Adsorbed layer on the checkerboard lattice, with V₁, V₂, V₃ and Y

The infinite checkerboard lattice consists of the integer points (x, y) with x + y odd, with metric R² = x² + y². Only symmetries that also keep the grid of points with x and y both even count. Each site has an occupation n = 0 or 1, and H = Σ V nᵢnⱼ + Σ Y nᵢnⱼnₖnₗ, counting each pair once, with couplings labelled by symmetry class. The particles model adatoms on the bridge sites of an fcc(100) face, ignoring any lower symmetry of the substrate. Y acts on every image of the square (1,0), (0,1), (2,1), (1,2) (1/2 per site).

class | R² | example | pairs per site
1 | 2 | (1,0) to (0,1) | 2
2 | 4 | (−1,0) to (1,0) | 1
3 | 8 | (−1,0) to (1,2) | 2

Bound the least energy per site E₀ at each coverage θ from 0 to 1, for (V₁, V₂, V₃, Y) = (10, −1, 6, 1), (12, 1, 7, −1), (3, 1, 1, 1), (20, 2, 4, 5) and (5, 2, 3, 2).

With spatial averages θ = ⟨n⟩, P = ⟨nᵢnⱼ⟩ and U = ⟨nᵢnⱼnₖnₗ⟩, the energy per site is E = 2V₁P₁ + V₂P₂ + 2V₃P₃ + (1/2)YU. An inequality that holds in every state of a small cluster can be averaged over all the cluster's symmetry images. That makes it a linear constraint on these moments in any configuration, periodic or not. Below, a, b, c, … are the values on a cluster's sites, in order, and brackets give the classes of their pairs. Coexisting domains of two structures attain the chord between their points (θ, E). Kanamori's method proves a chord to be E₀ by writing E minus the chord as a sum of nonnegative terms.

For (10, −1, 6, 1), E = 20P₁ − P₂ + 12P₃ + (1/2)U. A search of periodic cells suggests these structures, with moments (θ, P₁, P₂, P₃, U):
I: the empty lattice; (0, 0, 0, 0, 0); E = 0
II: particles only where y ≡ 0 mod 4 (4-site cell); (1/4, 0, 1/4, 0, 0); E = −1/4
III: particles only where y ≡ 0 mod 3 (6-site cell); (1/3, 0, 1/6, 0, 0); E = −1/6
IV: particles only at (1,0), (3,0), (0,1), (0,3), with periods (4,0), (0,4) (8-site 2×2 cell); (1/2, 1/4, 1/2, 0, 0); E = 9/2
V: vacancies only where y ≡ 0 mod 3 (6-site cell); (2/3, 1/3, 1/2, 1/3, 0); E = 61/6
VI: vacancies only where y ≡ 0 mod 4 (4-site cell); (3/4, 1/2, 3/4, 1/2, 0); E = 61/4
VII: the full lattice; (1, 1, 1, 1, 1); E = 63/2

On the pair a (−1,0), b (1,0) [in class 2], L₁ = ⟨b(1−a)⟩ = θ − P₂ ≥ 0.
Chord I–II is exact, as E + θ = L₁ + 20P₁ + 12P₃ + (1/2)U ≥ 0.
On the 5-site cluster a (−1,0), b (1,0), c (−2,1), d (0,1), e (1,2) [ac, ad, bd, de in class 1; ab in 2; be, cd in a further class 2′, with R² = 4; ae in 3; bc, ce in a further class 4, with R² = 10], the integer N = 2a−b+c+d+e has ⟨N⟩ = 4θ and ⟨N²⟩ = 8θ + 8P₁ − 4P₂ + 4P₃, so (N−1)(N−2) ≥ 0 gives L₂ = 1 − 2θ + 4P₁ − 2P₂ + 2P₃ ≥ 0.
Chord II–III is exact, as E − (θ − 1/2) = (1/2)L₂ + 18P₁ + 11P₃ + (1/2)U ≥ 0.
On (0,−1), (1,0), (2,1) [ab, bc in 1; ac in 3], (a+b+c−1)(a+b+c−2) ≥ 0 gives L₃ = 1 − 3θ + 2P₁ + P₃ ≥ 0.
Chord III–IV is exact, as E − (28θ − 19/2) = (1/2)L₂ + 9L₃ + 2P₃ + (1/2)U ≥ 0.
On (−1,0), (1,2) [in class 3], L₄ = ⟨(1−a)(1−b)⟩ = 1 − 2θ + P₃ ≥ 0.
On the sites of L₂, N = 2a−b+c+d+e has ⟨N⟩ = 4θ and ⟨N²⟩ = 8θ + 8P₁ − 4P₂ + 4P₃, so (N−2)(N−3) ≥ 0 gives L₅ = 3 − 6θ + 4P₁ − 2P₂ + 2P₃ ≥ 0.
Chord IV–V is exact, as E − (34θ − 25/2) = 9L₃ + 2L₄ + (1/2)L₅ + (1/2)U ≥ 0.
On (1,0), (0,1) [in class 1], L₆ = ⟨(1−a)(1−b)⟩ = 1 − 2θ + P₁ ≥ 0.
Chord V–VI is exact, as E − (61θ − 61/2) = 11L₄ + (1/2)L₅ + 18L₆ + (1/2)U ≥ 0.
On the square a (1,0), b (0,1), c (2,1), d (1,2), add these lines, whose means follow the arrows:
  2(a + b + c + d) → 8θ
  −3(ab + ac + bd + cd) → −12P₁
  4abcd → 4U
Over 2⁴ states the least sum is 0, so L₇ = 2θ − 3P₁ + U ≥ 0.
Chord VI–VII is exact, as E − (65θ − 67/2) = L₁ + 12L₄ + (43/2)L₆ + (1/2)L₇ ≥ 0.

So at chemical potential μ the ground state has θ = 1/4 for −1 < μ < 1, θ = 1/3 for 1 < μ < 28, θ = 1/2 for 28 < μ < 34, θ = 2/3 for 34 < μ < 61 and θ = 3/4 for 61 < μ < 65. A linear program at fixed θ also bounds E₀, starting from the range that the one-site moment leaves each term alone (Fréchet's inequalities). The table gives its bound at the θ of II, III, IV, V and VI as larger clusters are admitted, and the worst gap there, relative to the 601/162 by which V beats a random arrangement with the same θ, which has E = 1124/81.

θ | 1/4 | 1/3 | 1/2 | 2/3 | 3/4 | gap
each term alone (Fréchet) | −1/4 | −1/3 | −1/2 | 10 | 61/4 | 135%
plus L on ≤ 3 sites | −1/4 | −1/3 | 9/2 | 10 | 61/4 | 4.5%
plus L on ≤ 4 sites | −1/4 | −1/3 | 9/2 | 10 | 61/4 | 4.5%
plus L on ≤ 5 sites | −1/4 | −1/6 | 9/2 | 61/6 | 61/4 | 0

For (12, 1, 7, −1), E = 24P₁ + P₂ + 14P₃ − (1/2)U. The candidates are:
I: θ = 0, E = 0
VIII: particles only where y ≡ 1 mod 4 (4-site cell); (1/4, 0, 0, 0, 0); E = 0
III: θ = 1/3, E = 1/6
IX: particles only at (1,0), (0,1), (2,1), (1,2), with periods (4,0), (0,4) (8-site 2×2 cell); (1/2, 1/4, 0, 0, 1/4); E = 47/8
V: θ = 2/3, E = 79/6
X: vacancies only where y ≡ 1 mod 4 (4-site cell); (3/4, 1/2, 1/2, 1/2, 1/2); E = 77/4
VII: θ = 1, E = 77/2

On the sites of L₇, add:
  ab + ac + bd + cd → 4P₁
  −4abcd → −4U
Over 2⁴ states the least sum is 0, so L₈ = P₁ − U ≥ 0.
Chord I–VIII is exact, as E = (1/2)L₈ + (47/2)P₁ + P₂ + 14P₃ ≥ 0.
On the square a (0,−1), b (−1,0), c (1,0), d (0,1) [ab, ac, bd, cd in 1; ad, bc in 2], N = a+b+c+d has ⟨N⟩ = 4θ and ⟨N²⟩ = 4θ + 8P₁ + 4P₂, so (N−1)(N−2) ≥ 0 gives L₉ = 1 − 4θ + 4P₁ + 2P₂ ≥ 0.
Chord VIII–III is exact, as E − (2θ − 1/2) = (1/2)L₈ + (1/2)L₉ + (43/2)P₁ + 14P₃ ≥ 0.
Chord III–IX is exact, as E − ((137/4)θ − 45/4) = (43/4)L₃ + (1/2)L₈ + (1/2)L₉ + (13/4)P₃ ≥ 0.
On the sites of L₉, N = a+b+c+d has ⟨N⟩ = 4θ and ⟨N²⟩ = 4θ + 8P₁ + 4P₂, so (N−2)(N−3) ≥ 0 gives L₁₀ = 3 − 8θ + 4P₁ + 2P₂ ≥ 0.
On a (0,−1), b (−1,0), c (1,0), d (0,1), e (2,1), f (1,2), add:
  −(c + d + e + f) − 2(a + b) → −8θ
  ab + ac + bd + ce + df → 5P₁
  ae + bf → 2P₃
  −cdef → −U
Over 2⁶ states the least sum is −3, so L₁₁ = 3 − 8θ + 5P₁ + 2P₃ − U ≥ 0.
Chord IX–V is exact, as E − ((175/4)θ − 16) = (39/4)L₃ + (13/4)L₄ + (1/2)L₁₀ + (1/2)L₁₁ ≥ 0.
Chord V–X is exact, as E − (73θ − 71/2) = 13L₄ + (39/2)L₆ + (1/2)L₁₀ + (1/2)L₁₁ ≥ 0.
On the sites of L₁, L₁₂ = ⟨(1−a)(1−b)⟩ = 1 − 2θ + P₂ ≥ 0.
Chord X–VII is exact, as E − (77θ − 77/2) = 14L₄ + (47/2)L₆ + (1/2)L₈ + L₁₂ ≥ 0.
So θ = 1/4 for 0 < μ < 2, θ = 1/3 for 2 < μ < 137/4, θ = 1/2 for 137/4 < μ < 175/4, θ = 2/3 for 175/4 < μ < 73 and θ = 3/4 for 73 < μ < 77. At θ = 1/3 the linear program's bound, with Fréchet's inequalities always kept, drops from 1/6 to 0 without L₈ and 0 without L₉. No other single L matters there.

For (3, 1, 1, 1), E = 6P₁ + P₂ + 2P₃ + (1/2)U. The candidates are:
I: θ = 0, E = 0
VIII: θ = 1/4, E = 0
III: θ = 1/3, E = 1/6
XI: particles only where x ≡ 0 mod 2 (2-site cell); (1/2, 0, 1/2, 1/2, 0); E = 3/2
V: θ = 2/3, E = 19/6
XII: vacancies only where 2x − y ≡ 0 mod 5 (10-site √5×√5 cell); (4/5, 3/5, 3/5, 3/5, 1/5); E = 11/2
VII: θ = 1, E = 19/2

Chord I–VIII is exact, as E = 6P₁ + P₂ + 2P₃ + (1/2)U ≥ 0.
Chord VIII–III is exact, as E − (2θ − 1/2) = (1/2)L₉ + 4P₁ + 2P₃ + (1/2)U ≥ 0.
Chord III–XI is exact, as E − (8θ − 5/2) = 2L₃ + (1/2)L₉ + (1/2)U ≥ 0.
Chord XI–V is exact, as E − (10θ − 7/2) = 2L₃ + (1/2)L₁₀ + (1/2)U ≥ 0.
On a (−1,0), b (1,0), c (0,1), d (2,1), e (−1,2), f (1,2), add:
  −c − 2(b + f) − 3(a + e) → −11θ
  ac + ce → 2P₁
  ab + ef → 2P₂
  af + be → 2P₃
  ae − cd → 0, in class 2′
  bcdf → U
Over 2⁶ states the least sum is −5, so L₁₃ = 5 − 11θ + 2P₁ + 2P₂ + 2P₃ + U ≥ 0.
Chord V–XII is exact, as E − ((35/2)θ − 17/2) = L₄ + 5L₆ + (1/2)L₁₃ ≥ 0.
Chord XII–VII is exact, as E − (20θ − 21/2) = 2L₄ + (15/2)L₆ + (1/2)L₇ + L₁₂ ≥ 0.
So θ = 1/4 for 0 < μ < 2, θ = 1/3 for 2 < μ < 8, θ = 1/2 for 8 < μ < 10, θ = 2/3 for 10 < μ < 35/2 and θ = 4/5 for 35/2 < μ < 20.

For (20, 2, 4, 5), E = 40P₁ + 2P₂ + 8P₃ + (5/2)U. The candidates are:
I: θ = 0, E = 0
VIII: θ = 1/4, E = 0
III: θ = 1/3, E = 1/3
XI: θ = 1/2, E = 5
V: θ = 2/3, E = 17
XIII: vacancies only at (0,−1), (3,0), (0,1), (1,4), with periods (4,4), (4,−4) (16-site 2√2×2√2 cell); (3/4, 1/2, 5/8, 1/2, 0); E = 101/4
XII: θ = 4/5, E = 61/2
VII: θ = 1, E = 105/2

Chord I–VIII is exact, as E = 40P₁ + 2P₂ + 8P₃ + (5/2)U ≥ 0.
Chord VIII–III is exact, as E − (4θ − 1) = L₉ + 36P₁ + 8P₃ + (5/2)U ≥ 0.
Chord III–XI is exact, as E − (28θ − 9) = 4L₂ + 5L₉ + 4P₁ + (5/2)U ≥ 0.
Chord XI–V is exact, as E − (72θ − 31) = 4L₅ + 4L₆ + 5L₁₀ + (5/2)U ≥ 0.
Chord V–XIII is exact, as E − (99θ − 49) = 6L₄ + 38L₆ + L₁₃ + (3/2)U ≥ 0.
Chord XIII–XII is exact, as E − (105θ − 107/2) = 6L₄ + (85/2)L₆ + (3/2)L₇ + L₁₃ ≥ 0.
Chord XII–VII is exact, as E − (110θ − 115/2) = 8L₄ + (95/2)L₆ + (5/2)L₇ + 2L₁₂ ≥ 0.
So θ = 1/4 for 0 < μ < 4, θ = 1/3 for 4 < μ < 28, θ = 1/2 for 28 < μ < 72, θ = 2/3 for 72 < μ < 99, θ = 3/4 for 99 < μ < 105 and θ = 4/5 for 105 < μ < 110.

For (5, 2, 3, 2), E = 10P₁ + 2P₂ + 6P₃ + U. The candidates are:
I: θ = 0, E = 0
VIII: θ = 1/4, E = 0
III: θ = 1/3, E = 1/3
XIV: particles only at (0,−3), (1,−2), (1,0), (0,1), (2,1), (1,4), (3,4), (0,7), with periods (4,0), (2,10) (20-site cell); (2/5, 1/10, 1/10, 0, 0); E = 6/5
IX: θ = 1/2, E = 11/4
V: θ = 2/3, E = 19/3
XII: θ = 4/5, E = 11
VII: θ = 1, E = 19

Chord I–VIII is exact, as E = 10P₁ + 2P₂ + 6P₃ + U ≥ 0.
Chord VIII–III is exact, as E − (4θ − 1) = L₉ + 6P₁ + 6P₃ + U ≥ 0.
Chord III–XIV is exact, as E − (13θ − 4) = 3L₃ + L₉ + 3P₃ + U ≥ 0.
On a (0,−1), b (2,−1), c (−1,0), d (1,0), e (0,1), f (2,1), g (1,2), add:
  g − 2(d + f) − 3(b + c + e) − 4a → −16θ
  3ce + 2(ac + ad + bd + df) + eg − 2fg → 10P₁
  2(ae + bf) → 4P₂
  3cg + 2(af + be) → 7P₃
  2ab − 2dg → 0, in class 2′
  bc − bg → 0, in class 4
  2defg → 2U
Over 2⁷ states the least sum is −5, so L₁₄ = 5 − 16θ + 10P₁ + 4P₂ + 7P₃ + 2U ≥ 0.
Chord XIV–IX is exact, as E − ((31/2)θ − 5) = (5/2)L₃ + (1/2)L₁₄ ≥ 0.
On the sites of L₁₁, add:
  −(e + f) − 2(a + b + c + d) → −10θ
  ac + bd + cd → 3P₁
  ad + bc → 2P₂
  ae + bf → 2P₃
  cdef → U
Over 2⁶ states the least sum is −4, so L₁₅ = 4 − 10θ + 3P₁ + 2P₂ + 2P₃ + U ≥ 0.
Chord IX–V is exact, as E − ((43/2)θ − 8) = (7/2)L₃ + (1/2)L₄ + L₁₅ ≥ 0.
Chord V–XII is exact, as E − (35θ − 17) = 4L₄ + 8L₆ + L₁₃ ≥ 0.
Chord XII–VII is exact, as E − (40θ − 21) = 6L₄ + 13L₆ + L₇ + 2L₁₂ ≥ 0.
So θ = 1/4 for 0 < μ < 4, θ = 1/3 for 4 < μ < 13, θ = 2/5 for 13 < μ < 31/2, θ = 1/2 for 31/2 < μ < 43/2, θ = 2/3 for 43/2 < μ < 35 and θ = 4/5 for 35 < μ < 40.

The searches whose results were kept took 1 s.